Certifying the spin gap of the Petersen graph in the Hubbard model

The 10 sites have one orbital each, and the 15 bonds are 1–2–3–4–5, 1–5, 1–6, 2–7, 3–8, 4–9, 5–10, 6–8, 6–9, 7–9, 7–10 and 8–10. The Hamiltonian is H = −t Σ hᵢⱼ + U Σ nᵢ↑nᵢ↓, where hᵢⱼ = Σσ (c†ᵢσ cⱼσ + h.c.) hops along a bond. Here t = 1 and U = 2, so energies are in units of t.

For six electrons in this finite lattice model, E(S) is the lowest energy with total spin S. Which spin lies lowest, and by how much?

Bounds are rounded outwards (lower ones down, upper ones up, after a tiny safety margin that can shift even round values). Gaps and percentages come from the rounded numbers.

The one-electron levels are −3, −1 (five times) and 2 (four times), so six free electrons leave an open shell, with four in the five orbitals at −1.

S | multiplets | free electrons | E(S) ≤ (numerical eigenvector)
0 | 4,950 | −10.00 | −8.935
1 | 6,930 | −10.00 | −9.021
2 | 2,310 | −10.00 | −9.184
3 | 210 | −8.00 | −7.999

The trial states suggest Δ = E(1) − E(2) ≈ 0.163, but a positive lower bound on Δ needs a lower bound on E(1) above −9.184. We minimize ⟨H⟩ over moments for which ⟨A†B⟩ is a positive semidefinite matrix, and verify the dual solution in interval arithmetic. The sector enters as ⟨A†Z⟩ = 0 for Z = Σnᵢ − 6 and the total Sᶻ − S and S⁺, which annihilate a multiplet's top state. Operators that lead to an impossible sector are set to annihilate the state. Moments are averaged over the 120 permutations of the sites that preserve H. Rung 0 draws A and B from 1, cᵢσ, nᵢ, nᵢ↑nᵢ↓, cᵢ↑cᵢ↓ and the spins Sᵢ, and each later rung adds a family, all together with adjoints, spin-rotated images and i ↔ j.

rung | added | moments | seconds | E(1) ≥ | E(2) ≥ | Δ ≥ | Δ ≤
0 | – | 23 and 23 | 0.1 | −10.001 | −10.001 | −0.817 | 0.980
1 | nᵢ↓cᵢ↑ on the 10 sites | 31 and 31 | 0.1 | −9.690 | −9.415 | −0.506 | 0.394
2 | Sᶻᵢcⱼ↑ + S⁻ᵢcⱼ↓ on the 15 bonds | 58 and 58 | 0.3 | −9.582 | −9.357 | −0.398 | 0.336
3 | Sᶻᵢcₖ↑ + S⁻ᵢcₖ↓ on the 30 pairs i, k two bonds apart | 145 and 145 | 1.4 | −9.350 | −9.270 | −0.166 | 0.249
4 | nᵢcⱼ↑ on the 15 bonds | 202 and 202 | 3.6 | −9.334 | −9.255 | −0.150 | 0.234
5 | c†ⱼ↓cᵢ↑cᵢ↓ on the 15 bonds | 267 and 267 | 6.0 | −9.334 | −9.249 | −0.150 | 0.228
6 | c†c and cc on all 45 pairs (the D, Q and G conditions) | 320 and 320 | 9.8 | −9.148 | −9.190 | 0.036 | 0.169

Rung 6 is the first to prove Δ > 0, and the last bracket is 82% as wide as the expected gap. For the other spins, rung 6 gives E(0) ≥ −9.253 and a certified diagonalization gives E(3) ≥ −8.001. That doesn't exclude them all. The differences of each rung's two lower bounds, −0.275, −0.225, −0.080, −0.079, −0.085 and 0.042 from rung 1 on, are only estimates, and rungs 1, 2, 3, 4 and 5 have the sign opposite to the trial states'.

Fixing Sᶻ = 1 alone could never prove this order, since the quintet has such a component too. At rung 6 the bound with no condition on the spin is −9.303, against −9.148 for S = 1.

Some uncertified moments at rung 6, beside the symmetry-averaged trial states', are:

moment | S = 1, optimum | S = 1, trial | S = 2, optimum | S = 2, trial
⟨Sᶻ₁⟩ | 0.100 | 0.100 | 0.200 | 0.200
⟨h₁₂⟩ | 0.644 | 0.648 | 0.654 | 0.655
electrons per orbital at −3.000 | 1.888 | 1.927 | 1.944 | 1.948
electrons per orbital at −1.000 | 0.814 | 0.805 | 0.806 | 0.805
electrons per orbital at 2.000 | 0.010 | 0.012 | 0.006 | 0.006

For other values of U the first rungs give these lower bounds on Δ.

U | E(2) ≤ | E(1) ≤ | difference | rung 1 | rung 2 | rung 3 | rung 4 | rung 5 | rung 6
−8 | −16.061 | −22.173 | −6.112 | −8.158 | −7.996 | −7.775 | −7.274 | −6.960 | −6.811
−2 | −11.176 | −12.355 | −1.179 | −2.188 | −2.071 | −1.932 | −1.708 | −1.513 | −1.326
1 | −9.546 | −9.430 | 0.116 | −0.277 | −0.215 | −0.076 | −0.064 | −0.064 | 0.074
4 | −8.688 | −8.503 | 0.185 | −0.839 | −0.647 | −0.323 | −0.303 | −0.301 | −0.121
8 | −8.223 | −8.024 | 0.199 | −1.136 | −0.833 | −0.479 | −0.454 | −0.449 | −0.332
16 | −7.926 | −7.697 | 0.229 | −1.248 | −0.899 | −0.567 | −0.543 | −0.534 | −0.453